An infinite linear chain of Cl, with a cell of 3.1 bohr and model ions

The chain runs along x with period a = 3.1 bohr, and each cell holds Cl at (0, 0, 0), given as (x/a, y, z) with y and z in bohr. The atoms are clamped model ions, with Z = 7, r_c = 0.74 for Cl. They repel as point charges, and attract an electron by −Z[erf(2r/r_c + 2) + erf(2r/r_c − 2)]/2r. Electrons, N = 7 per cell, move in all of three-dimensional space with kinetic energy p²/2 and repulsion 1/r (atomic units). Bound the ground-state energy per cell, e, in the limit of long periodic supercells. Then do the same for a second geometry (linear chain), with N = 7. That chain runs along x with period a = 5.6 bohr, and each cell holds Cl at (0, 0, 0), given as (x/a, y, z) with y and z in bohr.

Bounds are rounded outwards (lower ones down, upper ones up). Gaps, percentages and bounds on energy differences come from the printed numbers.

From below. Replace the repulsion by erf(r/s)/r with s = 1.2, which is smaller and has a positive Fourier transform. Its energy then lies above its tangent at any reference charge (Onsager). Neutralize each ion by Gaussian clouds ∝ exp(−r²/w²), with the charges 7 (w = 1.6). The electrons become independent, and a cloud of charge q adds q erf(r/√(w² + s²))/r to its ion's potential, which makes it short-ranged:

r | 0.4 | 0.7 | 1 | 2 | 3
Cl | 2.2 | −0.60 | −2.2 | −0.55 | −0.079

The constants per cell are −N/(s√π) = −3.291 for the electrons' self-energy, −10.794 for the clouds', and 1.379 from the leftover repulsions Σqq′ erfc(d/√(w² + w′² + s²))/d between sites at distance d. They come from these pairs, at unrounded d:

pair | d | number per cell | energy
Cl–Cl | 3.100 | 1 | 1.374
Cl–Cl | 6.200 | 1 | 0.005
others | – | – | 1×10⁻⁶

Neumann walls can only lower the levels, so cut space at a centred tube of cross-section 9 × 9. Outside it the potential exceeds −0.0027, so nothing there lies below the Fermi level, −0.00624. Each screened ion's potential is negative from the walls on, so adding its mirror images lowers the potential inside and makes it periodic. Those bands are certified with 1262 cosine and plane waves, where a Schur complement for the others costs 0.0057, and on 31 k-points, where concavity in k costs 0.0037. With both allowances they sum to at least −3.451, and the occupied ones, with all but the farthest waves' part of that complement, are:

band | parity | near k = 0 | sampled range | electrons | energy
1 | even in y, even in z | −1.173 | −1.173 to −0.778 | 2 | −2.040
2 | even in y, even in z | −0.008 | −0.555 to 0.033 | 1.22 | −0.356
3 | even in y, odd in z | −0.426 | −0.426 to 0.017 | 1.89 | −0.525
4 | odd in y, even in z | −0.426 | −0.426 to 0.017 | 1.89 | −0.525
The energies total −3.446. Concavity, the farthest waves and rounding take off another 0.005.

From above. Take Bloch orbitals that vanish on the walls (1071 waves, periodic parts frozen around each of 11 k-points). Confining the electric field to the tube can only raise its energy (Thomson), which bounds the electrostatics by an Ewald sum over mirror images, whose cores only repel. The freezing damps exchange at separation r by no more than a factor 1 − (r/18)², and what lies beyond is negative and dropped.

trial state | kinetic | ions and Hartree ≤ | exchange ≤ | e ≤ | time
unpolarized | 5.742 | −16.507 | −2.702 | −13.46 | 2 s

The lower bound depends on the clouds as follows, each with its own s. The sums list the three constants in the order above, and gaps are relative to the trial state's exchange energy.

clouds | s | constants + bands | e ≥ | gap to −13.46, over 2.702 | time
points (w = 0) | 2 | −1.975 − 13.823 + 0.449 − 3.451 | −18.80 | 198% | 0.6 s
7 (w = 1.6) | 1.2 | −3.291 − 10.794 + 1.379 − 3.451 | −16.16 | 100% | 0.6 s
3.9 (w = 1.4) + 3.1 (w = 1.9) | 1.2 | −3.291 − 10.702 + 1.479 − 3.649 | −16.17 | 100% | 0.6 s

At fixed clouds, s trades two losses, measured here in the best trial state: the dropped repulsion erfc(r/s)/r, mirror images included, and the energy of the density's fluctuations about its mean.

s | dropped repulsion | fluctuations | constants + bands | e ≥
0.54 | 0.246 | 4.82 | −7.314 − 11.884 + 0.942 − 1.090 | −19.35
0.84 | 0.612 | 2.43 | −4.702 − 11.454 + 1.098 − 1.808 | −16.87
1.2 | 1.28 | 1.30 | −3.291 − 10.794 + 1.379 − 3.451 | −16.16
1.5 | 1.99 | 0.854 | −2.633 − 10.183 + 1.691 − 5.421 | −16.55
1.8 | 2.81 | 0.595 | −2.194 − 9.561 + 2.065 − 7.609 | −17.30

The walls can also be moved in. The spreads are the electrons' uncertified rms y and z.

tube | potential outside ≥ | e ≥ (Neumann) | spread | e ≤ (Dirichlet) | spread
5 × 5 | −0.26 | −16.96 | some at the floor | −12.50 | 0.943, 0.943
7 × 7 | −0.032 | −16.23 | some at the floor | −13.36 | 1.07, 1.07
9 × 9 | −0.0027 | −16.16 | 1.12, 1.12 | −13.46 | 1.12, 1.12

So −16.16 ≤ e ≤ −13.46, a gap of 0.386 per electron. Per cell it is 100% of the trial exchange energy and 20% of the upper bound's size. Narrowing the tube to 5 × 5 costs 0.80 below and 0.96 above, and there the proved floor outside, which is not sharp, limits the Fermi level. At s = 1.2 the two losses make up 47.4% and 48.1% of the gap, and the band sum's allowances 0.3%, which leaves 4.2% for the rest.

The second chain. With s = 1.4 and the clouds 7 (w = 1.6), the pair terms include 0.026 from 1 Cl–Cl at 5.600. In a tube of 9 × 9, the floor outside is −0.0044 and the bands fill to −0.227:

band | parity | near k = 0 | sampled range | electrons | energy
1 | even in y, even in z | −0.851 | −0.851 to −0.831 | 2 | −1.682
2 | even in y, even in z | −0.166 | −0.309 to −0.166 | 1.3 | −0.356
3 | odd in y, even in z | −0.256 | −0.256 to −0.226 | 1.85 | −0.450
4 | even in y, odd in z | −0.256 | −0.256 to −0.226 | 1.85 | −0.450
The energies total −2.938. Concavity, the farthest waves and rounding take off another 0.004.

trial state | kinetic | ions and Hartree ≤ | exchange ≤ | e ≤ | time
unpolarized | 4.630 | −16.090 | −2.344 | −13.80 | 2 s

clouds | s | constants + bands | e ≥ | gap to −13.80, over 2.344 | time
points (w = 0) | 2.2 | −1.795 − 12.566 + 0.003 − 3.421 | −17.78 | 170% | 2 s
7 (w = 1.6) | 1.4 | −2.821 − 10.390 + 0.026 − 2.942 | −16.13 | 99% | 2 s
3.8 (w = 1.5) + 3.2 (w = 1.8) | 1.4 | −2.821 − 10.221 + 0.033 − 3.122 | −16.14 | 100% | 1 s

s | dropped repulsion | fluctuations | constants + bands | e ≥
0.63 | 0.228 | 4.12 | −6.269 − 11.770 + 0.007 − 0.741 | −18.78
0.98 | 0.548 | 2.09 | −4.030 − 11.211 + 0.012 − 1.377 | −16.61
1.4 | 1.08 | 1.13 | −2.821 − 10.390 + 0.026 − 2.942 | −16.13
1.8 | 1.68 | 0.704 | −2.194 − 9.561 + 0.054 − 4.742 | −16.45
2.1 | 2.17 | 0.522 | −1.881 − 8.955 + 0.090 − 6.130 | −16.88

tube | potential outside ≥ | e ≥ (Neumann) | spread | e ≤ (Dirichlet) | spread
5 × 5 | −0.28 | −16.99 | 1.17, 1.17 | −12.73 | 0.914, 0.937
7 × 7 | −0.040 | −16.22 | 1.19, 1.19 | −13.67 | 1.08, 1.11
9 × 9 | −0.0044 | −16.13 | 1.16, 1.16 | −13.80 | 1.15, 1.18

So −16.13 ≤ e ≤ −13.80, a gap of 0.333 per electron. Per atom, the second energy minus the first lies between −2.67 and 2.36, though the upper bounds alone differ by −0.34.